Two equal rooms joined by one door

The hard box 0 < x < 8, 0 < y < 6 has a thin hard wall at x = 4, open for 1 < y < 4. Bound the lowest levels of the continuum −∇².

Bounds, including those on the lowest level's shift, are rounded outwards (lower ones down, upper ones up). Gaps and the shift come from the printed numbers.

Without the wall, the first levels are 25π²/576 = 0.4284 and 13π²/144 = 0.8910. With the door shut, the first is 13π²/144 = 0.8910. At energy E, the mode sin qy with q = mπ/6 has κ = √(q² − E), and with unit value at the wall and zero at both ends, its slope drops there by D = 2κ coth 4κ.

Weinstein's method lowers the levels by relaxing ψ = 0 on the wall to the single condition ∫gψ dy = 0. Take g = 1 on (0, 0.75), 9 on (0.75, 1), 12 on (4, 4.25) and 2 on (4.25, 6), so that G = ∫g sin qy dy = [1 + 8 cos(3q/4) − 9 cos(q) + 12 cos(4q) − 10 cos(17q/4) − 2 cos(6q)]/q. At E = 0.593:

m | κ | D | G | G²/D ≤
1 | 0.56466i | −0.9280 | 5.127 | −28.32
2 | 0.7097 | 1.429 | −3.1083 | 6.77
3 | 1.369 | 2.738 | 5.617 | 11.53
4 | 1.9477 | 3.895 | 2.941 | 2.23
5 | 2.502 | 5.004 | 0.163 | 0.01
6 | 3.046 | 6.092 | 2.315 | 0.88
7 | 3.5834 | 7.167 | 1.997 | 0.56
8 | 4.1174 | 8.235 | −3.700 | 1.67
9 | 4.649 | 9.298 | 0.803 | 0.07
10 | 5.179 | 10.36 | −1.432 | 0.20

The later terms add at most 4.35, for a total of at most −0.05. A negative total means that the constraint removes the one level below E, so λ₁ ≥ 0.593. From above, let ψ solve −∇²ψ = Eψ in each room. Across the door it is piecewise linear, with 0 at the ends and 2 at 1.5, 3 at 2.5 and 2 at 3.5. Its transform is F = [−4 sin(q) + 3 sin(3q/2) + 2 sin(5q/2) + 3 sin(7q/2) − 4 sin(4q)]/q². At E = 0.62:

m | κ | D | F | F²D ≤
1 | 0.5881i | −1.167 | 5.423 | −34.32
2 | 0.6904 | 1.392 | 2.280 | 7.24
3 | 1.359 | 2.718 | −2.194 | 13.09
4 | 1.9407 | 3.881 | −1.382 | 7.42
5 | 2.497 | 4.994 | 0.093 | 0.05
6 | 3.0413 | 6.083 | −0.405 | 1.00
7 | 3.5796 | 7.159 | −0.171 | 0.21
8 | 4.114 | 8.228 | 0.444 | 1.63
9 | 4.646 | 9.292 | 0.116 | 0.13
10 | 5.176 | 10.35 | 0.091 | 0.09

The later terms add at most 3.31, for a total of at most −0.15. This has the sign of ∫|∇ψ|² − Eψ², so λ₁ ≤ 0.62. With several functions of each kind the sums become matrices, whose negative eigenvalues count the levels. The first row below starts afresh, with a constant g on each piece of wall and a single hat function in each door, and later rows subdivide these, most finely near the wall's tips. Levels that the first row already fixes to within 0.05% are left out.

functions g, ψ | λ₁ | λ₃ | λ₅ | λ₁'s gap/shift | time
2, 1 | 0.553 to 0.658 | 1.52 to 1.63 | 1.80 to 1.98 | 37% | 0.1 s
7, 5 | 0.597 to 0.613 | 1.547 to 1.564 | 1.882 to 1.905 | 5.6% | 0.2 s
13, 11 | 0.6025 to 0.6065 | 1.552 to 1.557 | 1.889 to 1.896 | 1.4% | 0.2 s
27, 23 | 0.60418 to 0.60452 | 1.553 to 1.555 | 1.891 to 1.893 | 0.12% | 0.4 s

The shift of λ₁ from the shut room is 0.2864 to 0.2869, and the table divides by the first. This shift is also the splitting from the lowest odd state, since that ignores the door.